Do the singlet and triplet cross? 4 electrons in 4 orbitals of methylenecyclobutane with its C1–C2 bond stretched to 2.40 Å, and a second shape

Methylenecyclobutane (C₅H₈, SMILES C=C1CCC1, with its heavy atoms numbered from the left), with its C1–C2 bond stretched from 1.32 to 2.40 Å. We keep 4 electrons in 4 atom-centred combinations of RHF/6-31G* orbitals, and freeze the other 34. They are 1 = sp(C1→C2), 2 = sp(C2→C1), 3 = p(C1), 4 = p(C2).
H = Σ h_pq E_pq + ½ Σ (pq|rs) (E_pq E_rs − δ_qr E_ps), where E_pq = a†_p↑ a_q↑ + a†_p↓ a_q↓. It is defined by these rounded integrals, in millihartree, with h_pq = h_qp and (pq|rs) = (qp|rs) = (rs|pq). Any others are small, and are set to zero.
h11 = −1452, h22 = −1590, h33 = −1295, h44 = −1229, h12 = −134, h34 = −20
(11|11) = 639, (11|22) = 319, (11|33) = 512, (11|44) = 248, (22|22) = 687, (22|33) = 258, (22|44) = 554, (33|33) = 532, (33|44) = 209, (44|44) = 596
(12|12) = 7, (13|13) = 35, (14|14) = 1, (23|23) = 1, (24|24) = 77, (34|34) = 2
(11|12) = −15, (11|34) = −5, (22|12) = −2, (22|34) = −9, (33|12) = −15, (33|34) = −6, (44|12) = −5, (44|34) = −15
(12|34) = 2, (13|14) = 1, (13|24) = 7, (14|23) = 1, (14|24) = 3, (23|24) = 1

H′ is for the same electrons at another shape. Methylenecyclobutane (C₅H₈, SMILES C=C1CCC1, with its heavy atoms numbered from the left), with its C1–C2 bond stretched from 1.32 to 2.90 Å. Its heavy atoms lie in the yz plane. We keep 4 electrons in 4 localized RHF/6-31G* orbitals, and freeze the other 34. Filled in the mean field: 1 = sp(C2), 2 = px(C1). Empty: 3 = px(C2), 4 = pz(C1).
H′ has the same form, plus the constant −191 for the change in the energy of the nuclei and frozen electrons:
h11 = −1515, h22 = −1233, h33 = −1162, h44 = −1325, h14 = −21, h23 = −2
(11|11) = 616, (11|22) = 223, (11|33) = 525, (11|44) = 287, (22|22) = 536, (22|33) = 177, (22|44) = 504, (33|33) = 603, (33|44) = 223, (44|44) = 609
(12|12) = 2, (13|13) = 71, (14|14) = 39, (23|23) = 3, (24|24) = 31, (34|34) = 4
(11|14) = −86, (11|23) = 18, (22|14) = 57, (22|23) = −27, (33|14) = −83, (33|23) = 23, (44|14) = 65, (44|23) = −21
(12|13) = 6, (12|24) = 7, (12|34) = −2, (13|24) = 2, (13|34) = −16, (14|23) = −9, (24|34) = −2

Do the lowest singlet and triplet levels change places between the two shapes? Prove the answer. Only the symmetries named below are compared. The answer is for these Hamiltonians, not the real molecule. The exact low levels and their states were computed first, by diagonalization. No proof relies on them, but they were used to pose the problem, and help to choose the symmetry and where to start. A ket such as |u2d0⟩ is the normalized, spin-adapted configuration with those occupations n1, n2, …, where u and d are single electrons that raise and lower the running spin by ½ (Condon–Shortley phases, creators in orbital order). Numbers are shown rounded, so 0.00 need not be exactly zero, and bounds are rounded outwards. Any number whose inputs aren't all shown comes from unrounded values, and a list of the lowest or largest may stop within a tie.

Setting up
¹E₁ ≤ ¹E₂ ≤ … are the levels of H on the 20 singlet configurations of 4 electrons.
Measure energies from ⟨udud|H|udud⟩ = −3514. The mean field of |udud⟩, F_pq = h_pq + Σ_r n_r [(pq|rr) − ½(pr|rq)], has F11 = −75, F22 = −158, F33 = −69, F44 = 40, F12 = −164 and F34 = −45.5.
The lowest diagonal energies:
  ⟨u2d0|H|u2d0⟩ = F22 − F44 + ½(22|22) + ½(44|44) − (22|44) − 1.5(12|12) + 1.5(13|13) + ½(24|24) − 1.5(34|34) = −158 − 40 + ½·687 + ½·596 − 554 − 1.5·7 + 1.5·35 + ½·77 − 1.5·2 = −33 (p(C2) → sp(C2→C1))
  |0220⟩ at −7, |udud⟩ at 0, |2200⟩ at 18, |uudd⟩ at 96
Every term of H conserves the parity of n3 + n4. ³E₁ ≤ ³E₂ ≤ … are the levels of H on the 7 triplet configurations of 4 electrons with n3 + n4 even.
The lowest diagonal energies:
  ⟨uudu|H|uudu⟩ = −2(12|12) + (13|13) − ⅓(14|14) + (23|23) − ⅓(24|24) − (4/3)(34|34) = −2·7 + 35 − ⅓ + 1 − ⅓·77 − (4/3)·2 = −6.7
  |uduu⟩ at −4, |uuud⟩ at 32, |uu20⟩ at 230
¹E′₁ ≤ ¹E′₂ ≤ … are the levels of H′ on the 20 singlet configurations of 4 electrons. In the working for a level of H′, every H and integral refers to H′. The mean field of |2200⟩ in H′ has F11 = −455, F22 = −253, F33 = 168 and F44 = 187, with the rest at most 1 in size.
The lowest diagonal energies:
  ⟨2u0d|H′|2u0d⟩ = −133 + F44 − F22 − (22|44) + 2(24|24) = −133 + 187 + 253 − 504 + 2·31 = −135 (px(C1) → pz(C1))
  |2200⟩ at −133, |2002⟩ at −62, |udud⟩ at −39, |uudd⟩ at 93
Every term of H′ conserves the parity of n2 + n3. ³E′₁ ≤ ³E′₂ ≤ … are the levels of H′ on the 8 triplet configurations of 4 electrons with n2 + n3 odd.
The lowest diagonal energies:
  ⟨2u0u|H′|2u0u⟩ = −133 + F44 − F22 − (22|44) = −133 + 187 + 253 − 504 = −197
  |u2u0⟩ at −35, |u0u2⟩ at 36, |20uu⟩ at 155, |uu02⟩ at 267

Second-order estimates
A configuration with coupling r that lies Δ higher should lower a state by the gain √(Δ²/4 + r²) − Δ/2 ≈ r²/Δ. Summed gains steer the work but prove nothing:
  ¹E₁ from |udud⟩: 0 − 129 for |02ud⟩ (r = −222.7, Δ = 254) − 110 for |20ud⟩ (r = −241, Δ = 420) − 94 for the rest = −333
  ³E₁ from |uduu⟩: −4 − 129 for |02uu⟩ (r = −222.7, Δ = 254) − 110 for |20uu⟩ (r = −241, Δ = 420) − 56 for the rest = −299
  ¹E′₁ from |2200⟩: −133 − 12 for |2002⟩ (r = 31, Δ = 71) − 9.8 for |0220⟩ (r = 71, Δ = 507) − 3.2 for the rest = −158
  ³E′₁ from |2u0u⟩: −197 − 9.8 for |0u2u⟩ (r = 71, Δ = 507) − 0.48 for |uu02⟩ (r = 15, Δ = 464) − 1.1 for the rest = −208

So try to prove ³E₁ − ¹E₁ > 0, which takes a lower bound on ³E₁ and an upper bound on ¹E₁.

A trial state for ¹E₁
Let ψ be the normalized lowest state in a trial space of selected configurations, with the mean μ (an upper bound), the residual r = (H − μ)ψ and the variance σ² = |r|². Select |udud⟩. Then μ = 0.0 and σ² = 125000. Each addition cancels its share of σ², but brings new residuals.
Candidates to add:
  |20ud⟩ (sp(C2→C1) → sp(C1→C2)): r = −241, Δ = 420, gain 110, share 46%
  |ud20⟩: r = −58, Δ = 244, gain 13, share 3%
  |uudd⟩: r = 95.3, Δ = 96, gain 59, share 7%
  |02ud⟩ (sp(C1→C2) → sp(C2→C1)): r = −222.7, Δ = 254, gain 129, share 40%
This step's goal is to bring the upper bound on ¹E₁ below −321. Steps of up to five configurations, from a longer list, were tried, but the best of each size falls short of that, so settle for a smaller one. Add |20ud⟩, |uudd⟩ and |02ud⟩, the best three of these for μ. Then μ = −221.097 and σ² = 7750.

To second order, ¹E₁ ≈ −235. So try instead to prove ³E₁ − ¹E₁ < 0, which takes an upper bound on ³E₁ and a lower bound on ¹E₁.

A trial state for ³E₁
Select |uduu⟩. Then μ = −4.0 and σ² = 112000.
Candidates to add:
  |20uu⟩: r = −241, Δ = 420, gain 110, share 52%
  |uuud⟩: r = −62, Δ = 36, gain 47, share 3%
  |uudu⟩: r = 7.5, Δ = −2.7, gain 9.0, share 0.05%
  |02uu⟩: r = −222.7, Δ = 254, gain 129, share 44%
This step's goal is to bring the upper bound on ³E₁ below −276.6. Steps of up to four configurations were tried, but the best of each size falls short of that, so settle for a smaller one. Add |20uu⟩ and |02uu⟩, the best two of these for μ. Then μ = −204.3 and σ² = 2810.

To second order, ³E₁ ≈ −216 and ¹E₁ ≈ −235. So try instead to prove ³E₁ − ¹E₁ > 0, which takes a lower bound on ³E₁ and an upper bound on ¹E₁.

Improving the trial state for ¹E₁
Candidates to add:
  |2002⟩: r = −0.311·65 + 0.25·12 − 0.83·3 = −19.7, Δ = 598, gain 0.65, share 5%
  |ud20⟩ (p(C2) → p(C1)): r = −0.83·58 + 0.38·3 − 0.31·3 = −48, Δ = 465, gain 4.9, share 30%
  |ud02⟩ (p(C1) → p(C2)): r = −0.83·71 − 0.38·3 + 0.31·3 = −59, Δ = 683, gain 5.1, share 45%
  |0220⟩: r = −0.384·63.6 + 0.25·12 − 0.83·3 = −23.9, Δ = 214, gain 2.6, share 7%
This step's goal is to bring the upper bound on ¹E₁ below −228.4. Steps of one configuration were tried first, but the best falls short of that. Add |ud20⟩ and |0220⟩, the best two of these for μ. Then μ = −244.4 and σ² = 10000. Choosing by gain gives μ = −231.0, σ² = 7290.

A lower bound on ³E₁
Gershgorin's theorem, with positive weights w, comes from a square (w_g c_f ± w_f c_g)² in the amplitudes of each two coupled configurations. Outside a chosen model space, it puts H above the diagonal matrix G_f = H_ff − R_f/w_f, with R_f = Σ |H_fg| w_g over the others outside. If the model space has m configurations, then by min-max level m + 1 is at least the lowest row G_f.
Take an empty model space. Equal weights give:
  |uudu⟩: −7 − (39 to |uu02⟩ + 35 to |uu20⟩ + 35 to |uuud⟩ + 10 to 3 others) = −126
  |uduu⟩: −4 − (241.1 to |20uu⟩ + 222.7 to |02uu⟩ + 62.1 to |uuud⟩ + 7.5 to |uudu⟩) = −537.4
  |uuud⟩: 32 − (62 to |uduu⟩ + 59 to |uu02⟩ + 46 to |uu20⟩ + 42 to 3 others) = −177
The other four rows are at least 7. So ³E₁ ≥ −538. No weights can lift every row above a configuration's second-order energy, the lowest root of t = H_ff − Σ H_fg²/(H_gg − t), since each neighbour g needs w_g ≥ |H_fg| w_f/(H_gg − t). The lowest root, for |uduu⟩, is t = −4 − 223²/(250 − t) − 241²/(416 − t) − 62²/(32 − t) − … = −218. To reach a target t, start at w = 1 and keep raising each weight to the first whole number above R_f/(H_ff − t).
Try the target t = −244. One row falls short, needing 533/240 = 2.2 for |uduu⟩. The weights settle at 8 for |uduu⟩; 4 for |02uu⟩; 3 for |uuud⟩ and |20uu⟩; 2 for |uudu⟩; 1 elsewhere. For example:
  |uduu⟩: −4 − (223·4 to |02uu⟩ + 241·3 to |20uu⟩ + 201 to 2 others)/8 = −231
  |02uu⟩: 250 − (222.7·8 to |uduu⟩ + 7·3 to |20uu⟩ + 21 to 4 others)/4 = −206
So ³E₁ ≥ −244.

Hence ³E₁ − ¹E₁ ≥ −244 + 244.4 = 0.4, which is above 0. At the first shape the singlet is lower.

So try to prove ³E′₁ − ¹E′₁ < 0, which takes an upper bound on ³E′₁ and a lower bound on ¹E′₁.

A trial state for ³E′₁
Select |2u0u⟩. Then μ = −197.0 and σ² = 5720.

A lower bound on ¹E′₁
Take an empty model space. Equal weights give:
  |2u0d⟩: −135 − (71 to |0u2d⟩ + 16 to |ud20⟩ + 13 to |u0d2⟩ + 18 to 4 others) = −253
  |2200⟩: −133 − (71 to |0220⟩ + 39 to |0202⟩ + 31 to |2002⟩ + 30 to 4 others) = −304
  |udud⟩: −39 − (115 to |2ud0⟩ + 52 to |uudd⟩ + 40.3 to |0ud2⟩ + 88.3 to 8 others) = −335
The other 17 rows are at least −302. So ¹E′₁ ≥ −335. The lowest root, for |2200⟩, is t = −133 − 31²/(−62 − t) − 71²/(374 − t) − 19²/(93 − t) − … = −156.
Try the target t = −196. Six rows fall short, the worst needing 118/61 = 1.9 for |2u0d⟩, 171/63 = 2.7 for |2200⟩ and 296/157 = 1.9 for |udud⟩. The weights settle at 26 for |udud⟩; 21 for |2200⟩; 20 for |2ud0⟩; 18 for |uudd⟩; 11 for |2002⟩; 6 for |u20d⟩; 5 for |u02d⟩; 2 to 4 for 6 more; 1 elsewhere. For example:
  |2200⟩: −133 − (19·18 to |uudd⟩ + 31·11 to |2002⟩ + 581 to 5 others)/21 = −193
  |udud⟩: −39 − (115·20 to |2ud0⟩ + 52·18 to |uudd⟩ + 745 to 9 others)/26 = −192
So ¹E′₁ ≥ −196.

Hence ³E′₁ − ¹E′₁ ≤ −197 + 196 = −1, which is below 0. At the second shape the triplet is lower. So they change places.